Weighted cluster bounds for the extended Hubbard model on the kagome strip at n = 1

Spin-½ electrons move on an infinite one-dimensional lattice with sites A, B, C, D and E in each cell. Each cell's bonds, with the far end's cell offset in brackets, are of three types:
  α (spokes): A–B, A–C, A–D, A–E
  β (edges): B–D, C–E
  γ (edges): D–B(1), E–C(1)
Coordination numbers are 4 for A, and 3 for B, C, D and E.

  H = Σ_bonds [−t T_ij + V q_i q_j] + Σ_sites (U/2) q_i²,

with T_ij = Σ_σ (c†_iσ c_jσ + h.c.) and q_i = n_i − 1. Here t = 1, V = 1 and U = 4. There is n = 1 electron per site, and e is the ground-state energy per site. How well do clusters of 2 to 8 sites bound e from below?

Bounds are rounded outwards (lower ones down, upper ones up), and levels are rounded down unless marked “about”. Unless stated otherwise, gaps and percentages come from the printed numbers.

Single bonds. Sharing each site's terms equally among its bonds writes H as a sum of two-site operators h.
  α, 4 per cell (1 = A, 2 = B): h = −T_12 + q_1 q_2 + 0.5 q_1² + (2/3) q_2². With N = 0 to 4 electrons the lowest levels are 13/6, 7/12 − (1/12)√145 ≥ −0.4202, 1/12 − (1/12)√577 ≥ −1.9185, 7/12 − (1/12)√145 ≥ −0.4202 and 13/6.
  β, 2 per cell (1 = B, 2 = D): h = −T_12 + q_1 q_2 + (2/3)(q_1² + q_2²). The levels are 7/3, −1/3, 1/6 − (1/6)√145 ≥ −1.8403, −1/3 and 7/3.
  γ, 2 per cell (1 = D, 2 = B): the same h as β.
The minima add, so e ≥ [4 × (−1.9185) + 2 × (−1.8403) + 2 × (−1.8403)]/5 ≥ −3.0071.

Upper bounds come from trial states. Uncorrelated sites, filled at random so as to minimize just the on-site terms, have energy 0. A Hartree–Fock state in a doubled cell (local spins up to 0.27, hardly any net spin) gives e ≤ −0.7470. Matrix-product states of bond dimension 16, 40 and 100 give e ≤ −0.7937, −0.8435 and −0.8591. A gap is the distance from a lower bound to −0.8591, relative to the energy 0.8591 gained over the uncorrelated sites.

Anderson's clusters. Averaging a ground state over the lattice's symmetries keeps its energy and gives equivalent terms equal means. The equivalent sites are B ~ C ~ D ~ E. So if a cluster operator h has the same total coefficient, for each type of term, as one cell of H − μ Σ q_i, then 5e = ⟨h⟩, which is at least the lowest level λ of h over all sectors of particle number and Sᶻ. Each bound has its own best μ, and a cluster's means refer to a mixture of the lowest states of h with the right density. Several clusters (I, II, …) may share h, and then their λ add. In equal sharing, each of them counts once for every symmetric copy that it has per cell. The table gives the lower bound on e when each total is shared equally, and when the shares are optimized. Sites are named by position, so B1 is site B of cell 1.
row | sites | shape | bonds | largest sector | equal weights | optimized | gap | seconds
(a) | A0 B0 D0; A0 D0 B1 | triangle; path | 2α 1β; 1α 1γ | 9 | −1.6865 | −1.4647 | 70% | 0.2
(b) | A0 B0 D0; B0 D0 B1 | triangle; path | 2α 1β; 1β 1γ | 9 | −1.7240 | −1.5269 | 78% | 0.1
(c) | A0 B0 D0 B1 | triangle, one dangling site | 2α 1β 1γ | 36 | −1.3712 | −1.1884 | 38% | 0.1
(d) | A0 B0 D0 E0 B1 | triangle, two dangling sites | 3α 1β 1γ | 100 | −1.3808 | −1.1331 | 32% | 0.2
(e) | D0 A1 B1 D1 B2 | triangle, two dangling sites | 2α 1β 2γ | 100 | −1.2377 | −1.1227 | 31% | <0.1
(f) | A0 B0 C0 D0 E0 B1 | two triangles, one dangling site | 4α 2β 1γ | 400 | −1.3531 | −1.0850 | 26% | 0.5
(g) | A0 B0 C0 D0 E0 B1 C1 | two triangles, two dangling sites | 4α 2β 2γ | 1225 | −1.1637 | −1.0600 | 23% | 1
(h) | A0 B0 C0 D0 E0 A1 B1 C1 | two triangles, 6-ring | 6α 2β 2γ | 4900 | −1.1595 | −1.0464 | 22% | 9
(i) | D0 E0 A1 B1 C1 D1 E1 B2 | two triangles, three dangling sites | 4α 2β 3γ | 4900 | −1.1201 | −1.0219 | 19% | 11
With equal weights (d) and (f) each lose to some smaller cluster. Optimized, (f) with 6 sites beats every equal-weight row. At equal size, optimized (i) beats (h) despite having fewer bonds.

Number the sites as listed, from 1. Row (a) has bonds α 12 13, β 23 in I and α 12, γ 23 in II. Its optimized weights, at μ = 1.2, round to
  h on I = −3.34(T_12 + T_13)/2 − 2 T_23 + 1.27 q_1² + 3.72(q_2² + q_3²)/2 + 0.86(q_1 q_2 + q_1 q_3)/2 + 2 q_2 q_3 − 1.16 q_1 − 5.3(q_2 + q_3)/2.
  h on II = −0.66 T_12 − 2 T_23 + 0.73 q_1² + 3.9 q_2² + 0.38 q_3² + 3.14 q_1 q_2 + 2 q_2 q_3 − 0.04 q_1 + 0.23 q_2 + 0.27 q_3.
With 0, 1, 2, … electrons the lowest levels are about 14.31, 4.51, −3.11, −4.115, −4.111, −2.25, 1.39 on I; 9.69, 0.26, −3.211, −3.209, −3.205, 0.72, 10.61 on II. The proved minima give e ≥ [−4.1148 − 3.2108]/5 ≥ −1.4652. A separate certificate, not shown, has less rounded coefficients, and its own minima over all particle numbers give −1.4647.

Row (e) has bonds α 23 24, β 34, γ 13 45. Its optimized weights, at μ = 0.43, round to
  h = −4(T_23 + T_24)/2 − 2 T_34 − 2(T_13 + T_45)/2 + 2 q_2² + 0.28(q_1² + q_5²)/2 + 7.72(q_3² + q_4²)/2 + 4(q_2 q_3 + q_2 q_4)/2 + 2 q_3 q_4 + 2(q_1 q_3 + q_4 q_5)/2 − 0.43 q_2 + 0.33(q_1 + q_5)/2 − 2.05(q_3 + q_4)/2.
The levels are about 20.15, 6.99, −2.70, −4.97, −5.607, −5.613, −5.47, −3.77, −0.77, 5.90, 15.85. The proved minimum gives e ≥ −5.6132/5 ≥ −1.1227.

Row (f) has bonds α 12 13 14 15, β 24 35, γ 46. Its optimized weights, at μ = 0.23, round to
  h = −0.86 T_12 − 0.9(T_13 + T_15)/2 − 2.24 T_14 − 1.81 T_24 − 0.19 T_35 − 2 T_46 + 2 q_1² + 0.93 q_2² + 0.35(q_3² + q_5²)/2 + 5.6 q_4² + 1.12 q_6² + 1.01 q_1 q_2 + 1.09(q_1 q_3 + q_1 q_5)/2 + 1.9 q_1 q_4 + 2.11 q_2 q_4 − 0.11 q_3 q_5 + 2 q_4 q_6 − 0.23 q_1 − 0.46 q_2 − 0.15(q_3 + q_5)/2 − 0.67 q_4 + 0.36 q_6.
The levels are about 19.15, 5.37, −2.22, −4.04, −4.97, −5.420, −5.427, −5.427, −5.395, −4.20, −1.75, 4.44, 16.85. The proved minimum gives e ≥ −5.4271/5 ≥ −1.0855. A separate certificate with less rounded coefficients gives −1.0850.

Row (g) has bonds α 12 13 14 15, β 24 35, γ 46 57. In its certificate, at μ = 0.26, h is the sum over rows of the coefficient times the average of the operators.
operators | equal share | mean at equal shares (uncertified) | optimized coefficient, rounded
T_ij on α bonds, total −4:
  T_12, T_13 | 1/2 | 1.14 | −1.1
  T_14, T_15 | 1/2 | 0.54 | −2.9
q_i² on B, C, D and E, total 8:
  q_2², q_3² | 1/3 | 0.32 | 1.09
  q_4², q_5² | 1/3 | 0.39 | 5.78
  q_6², q_7² | 1/3 | 0.31 | 1.13
q_i q_j on α bonds, total 4:
  q_1 q_2, q_1 q_3 | 1/2 | −0.13 | 1.6
  q_1 q_4, q_1 q_5 | 1/2 | −0.05 | 2.4
q_i on B, C, D and E, total −1.04:
  q_2, q_3 | 1/3 | −0.06 | −0.57
  q_4, q_5 | 1/3 | −0.02 | −0.77
  q_6, q_7 | 1/3 | 0.10 | 0.3
The terms that leave no choice add −2(T_24 + T_35)/2 − 2(T_46 + T_57)/2 + 2 q_1² + 2(q_2 q_4 + q_3 q_5)/2 + 2(q_4 q_6 + q_5 q_7)/2 − 0.26 q_1.
The levels are about 19.30, 10.55, 3.29, −1.34, −4.05, −4.68, −5.16, −5.300, −5.300, −4.65, −3.49, −1.36, 2.53, 8.84, 16.70. The proved minimum gives e ≥ −5.3004/5 ≥ −1.0601. A separate certificate with less rounded coefficients gives −1.0600. Equal weights let ⟨T_12⟩ exceed ⟨T_14⟩ by 0.60, and the optimum brings both to about 0.92.

Reweighting (g) gains 0.1037, or 34% of its gap at equal weights. By the unrounded bounds of separate runs, reweighting only T_ij gives 49% of that gain, only q_i² gives 19%, only q_i q_j gives 12% and only q_i gives 9%. Reweighting all but T_ij gives 60%, all but q_i² gives 57%, all but q_i q_j gives over 99% and all but q_i gives 85%.

The gap 0.2009 of (g) splits among the terms of H by the difference of their uncertified means:
term | coefficient per site | mean in the bound | in the best trial state | part of the gap
T_ij on α bonds | −0.8 | 0.924 | 0.803 | 0.097
T_ij on β bonds | −0.4 | 0.801 | 0.528 | 0.109
T_ij on γ bonds | −0.4 | 1.337 | 1.231 | 0.042
q_i² on A | 0.4 | 0.410 | 0.352 | −0.023
q_i² on B, C, D and E | 1.6 | 0.349 | 0.305 | −0.070
q_i q_j on α bonds | 0.8 | −0.106 | −0.084 | 0.018
q_i q_j on β bonds | 0.4 | −0.083 | −0.047 | 0.014
q_i q_j on γ bonds | 0.4 | −0.175 | −0.141 | 0.014

Result: −1.0219 ≤ e ≤ −0.8591, a gap of 19%. The lower bound comes from row (i), by a separate certificate that is not shown. The best mean-field energy found, −0.7470, is too high by 0.1121 to 0.2749.